Barta's bound for the Heisenberg model on an 11-site fragment of the body-centred cubic lattice

For 11 spins 1/2, H = Σ Sᵢ·Sⱼ over 18 bonds: 1–4, 1–5, 1–6, 2–4, 2–6, 2–7, 3–5, 3–6, 3–8, 4–9, 5–10, 6–9, 6–10, 6–11, 7–9, 7–11, 8–10, 8–11. Bound the lowest energy E with total Sᶻ = 1/2, and the step from E to the lowest energy with Sᶻ = 3/2.

Bounds are rounded outwards (lower ones down, upper ones up) unless marked “about”. Errors and the step's range come from the printed bounds.

Rotating the sublattice {4…8} by π about z (Marshall) makes every exchange element −1/2, so E ≥ min Hψ/ψ for any ψ > 0 on the 462 configurations with 5 spins down. By Lieb–Mattis the ground state has spin (6 − 5)/2 = 1/2, so E is its energy. If a counts antiparallel bonds, ψ = 1 has Hψ/ψ = 4.5 − a. As a is at most 18 and averages 18×2×5×6/(11×10) = 108/11, −13.5 ≤ E ≤ −5.318.

Take ψ = tᵃ with t = 1.25. Exchanging an antiparallel bond's spins adds −½t^(the change in a) to the diagonal energy. The worst configuration at each a:
a | configurations | down spins of the worst | Hψ/ψ
18 | 1 | {4…8} | −4.5 − ½(12t⁻⁴ + 6t⁻⁷) ≥ −7.587
15 | 6 | {1,2,3,9,10} | −3 − ½(4t⁻² + 6t⁻⁴ + 5t⁻⁵) ≥ −6.328
14 | 14 | {2,5,6,8,9} | −2.5 − ½(4 + 2t⁻¹ + 2t⁻² + 2t⁻³ + 4t⁻⁴) ≥ −7.272
13 | 16 | {1,2,5,8,9} | −2 − ½(t + 3 + 2t⁻¹ + 5t⁻² + 2t⁻⁴) ≥ −6.935
12 | 32 | {1,2,6,8,9} | −1.5 − ½(t² + 3t + 2 + 6t⁻²) ≥ −7.077
11 | 74 | {1,4,5,7,8} | −1 − ½(t⁷ + 4 + 6t⁻²) ≥ −7.305
10 | 105 | {2,3,6,9,10} | −0.5 − ½(2t⁵ + 8) ≥ −7.552
9 | 120 | {2,3,4,5,7} | −½(t⁵ + t³ + 3t² + 4) ≥ −6.847
8 | 52 | {1,2,3,4,6} | 0.5 − ½(t⁴ + 2t³ + 3t² + t + 1) ≥ −6.143
7 | 32 | {1,2,4,5,7} | 1 − ½(2t⁵ + 4t² + 1) ≥ −5.677
6 | 6 | {1,2,4,6,9} | 1.5 − ½(t⁴ + 3t³ + 2t²) ≥ −4.213
5 | 4 | {1,2,4,7,9} | 2 − ½(t⁴ + 2t³ + t² + t) ≥ −2.581
So E ≥ −7.587. Raising t worsens the row a = 10, and lowering it a = 18. Numerically, those values of a hold 10% and 23% of the true state's weight.

For comparison, H is the sum of the stars of 3 and 6 bonds around {4…8}, with the minima −(3 + 2)/4 and −(6 + 2)/4, so E ≥ −4×1.25 − 2 = −7.

The eigenvector certifies −6.67062 ≤ E ≤ −6.67061. Barta's and Rayleigh's bounds, each optimized, with parameters counted after symmetry and errors relative to that upper end:
  tᵃ (1 parameter): −7.570 (13%) and −6.445 (3.4%)
  a factor per bond and site (7 parameters): −7.052 (5.7%) and −6.572 (1.5%)
  + pairs at distance 2 (13 parameters): −6.897 (3.4%) and −6.634 (0.55%)
  + all pairs (13 parameters): −6.897 (3.4%) and −6.634 (0.55%)
Rayleigh's best t is about 1.327, and at its unrounded value Barta's bound is about −8.6.

With 4 spins down, such functions give [−5.965, −5.675]. So by them alone the step lies between −5.965 + 6.634 = 0.669 and −5.675 + 6.897 = 1.222. That sector's eigenvector certifies [−5.69432, −5.69431], and the two eigenvectors narrow the difference to [0.97629, 0.97631].